XY complete graph of five spins with a staggered mode

With Pauli matrices X, Y, Z, and no cut-off on the quanta, whose energy is the unit,
H = h + a†a + gV(a + a†), g = 0.5,
h = X₁X₂ + Y₁Y₂ + X₁X₃ + Y₁Y₃ + X₁X₄ + Y₁Y₄ + X₁X₅ + Y₁Y₅ + X₂X₃ + Y₂Y₃ + X₂X₄ + Y₂Y₄ + X₂X₅ + Y₂Y₅ + X₃X₄ + Y₃Y₄ + X₃X₅ + Y₃Y₅ + X₄X₅ + Y₄Y₅,
V = Z₁ − Z₂ − Z₃ − Z₄ − Z₅.
Enclose the lowest energy E.

Bounds, which may include a small safety margin, are rounded outwards (lower ones down, upper ones up). Gaps come from the printed numbers.

h has the lowest level −4.000. With |A|² = A†A, dropping |a + gV|² leaves h − 0.25V² ≥ −7.462, where
V² = 5 − 2(Z₁Z₂ + Z₁Z₃ + Z₁Z₄ + Z₁Z₅ − Z₂Z₃ − Z₂Z₄ − Z₂Z₅ − Z₃Z₄ − Z₃Z₅ − Z₄Z₅).
The bound ignores the commutators
C = [h, V] = 4i(X₁Y₂ − Y₁X₂ + X₁Y₃ − Y₁X₃ + X₁Y₄ − Y₁X₄ + X₁Y₅ − Y₁X₅),
D = [V, C] = −16(X₁X₂ + Y₁Y₂ + X₁X₃ + Y₁Y₃ + X₁X₄ + Y₁Y₄ + X₁X₅ + Y₁Y₅),
C†C = 128 − 32(Z₁Z₂ + Z₁Z₃ + Z₁Z₄ + Z₁Z₅ − X₂X₃ − Y₂Y₃ − X₂X₄ − Y₂Y₄ − X₂X₅ − Y₂Y₅ − X₃X₄ − Y₃Y₄ − X₃X₅ − Y₃Y₅ − X₄X₅ − Y₄Y₅).

Eigenstates have ⟨[H, Va]⟩ = ⟨(C − V)a − gV²⟩ = 0. Adding cg times this and its adjoint turns the square into |a + g(1 − c)V − gcC|², and leaves h − g²[(1 + c²)V² − c(1 − c)D + c²C†C]. Its lowest level, a lower bound on E for any c, is at least −7.320 at c = 0.02, −7.277 at 0.03, −7.244 at 0.05, −7.474 at 0.1 and −8.140 at 0.15 (near the best of eleven values tried, 9 ms in all). For c = 0.05 the operator is
h − 0.250625V² + 0.011875D − 0.000625C†C = −1.333125 + 0.81(X₁X₂ + Y₁Y₂ + X₁X₃ + Y₁Y₃ + X₁X₄ + Y₁Y₄ + X₁X₅ + Y₁Y₅) + 0.52125(Z₁Z₂ + Z₁Z₃ + Z₁Z₄ + Z₁Z₅) + 0.98(X₂X₃ + Y₂Y₃ + X₂X₄ + Y₂Y₄ + X₂X₅ + Y₂Y₅ + X₃X₄ + Y₃Y₄ + X₃X₅ + Y₃Y₅ + X₄X₅ + Y₄Y₅) − 0.50125(Z₂Z₃ + Z₂Z₄ + Z₂Z₅ + Z₃Z₄ + Z₃Z₅ + Z₄Z₅).

The adiabatic bound works with the coordinate q = (a + a†)/2 instead. The zero-point energy of an oscillator of frequency κ gives a†a ≥ (1 − κ²)q² − (1 − κ)/2, and what is left can be minimized at each q. The lowest level of h + qV is concave in q, so it lies above its chords, and its slope is at most 5 in size. At q = 0, ±0.4, …, ±3.2 it is at least −4.001, −4.753, −5.642, −7.321, −9.179, −11.063, −12.966, −14.885, −16.816. With κ = 0.05 the worst piece is −1.548 − 4.7575q + 0.9975q² − 0.475, at q ≈ 2.385, so E ≥ −7.696. A finer and wider grid gives −7.696 at κ = 0.05, and a coherent state at q = 2.4 gives E ≤ −7.205.

Ritz gives −4.595 with 1 quantum, −4.908 with 2, −5.980 with 4, −6.966 with 8 and −7.21689 with 16. From below, E ≥ x if every 32×32 pivot Fₙ = h + n − x − (n + 1)g²VFₙ₊₁⁻¹V is positive, where a completed square shows Fₙ ≥ n/2 for large n. With that and Ritz at 42 quanta, E is in [−7.2177357, −7.2177356] (90 ms). Relative to the shift from h's level (≈ 3.22) the gaps are 7.6% (square), 0.82% (commutator) and 15% (adiabatic).

uncertified means | h | V² | D | C†C
lowest level at c = 0 | −1.71 | 22.98 | 35.50 | 256.00
at c = 0.05 | −1.54 | 23.56 | 30.38 | 256.00
Ritz state, with ⟨a†a⟩ ≈ 5.7 | −1.50 | 23.63 | 29.55 | 256.00

As g varies, with the lower bounds on the left:
g | square | commutator (c) | adiabatic (κ) | E | coherent state
0.125 | −4.100 | −4.062 (0.1) | −4.234 (0.75) | [−4.053, −4.052] | −4.044
0.25 | −4.405 | −4.259 (0.1) | −4.534 (0.5) | [−4.230, −4.229] | −4.201
0.375 | −4.991 | −4.820 (0.05) | −5.258 (0.1) | [−4.791, −4.790] | −4.776
0.5 | −7.462 | −7.244 (0.05) | −7.696 (0.05) | [−7.218, −7.217] | −7.205
0.75 | −14.852 | −14.642 (0.03) | −15.117 (0) | [−14.623, −14.622] | −14.613
1 | −25.525 | −25.362 (0.02) | −25.847 (0) | [−25.349, −25.348] | −25.345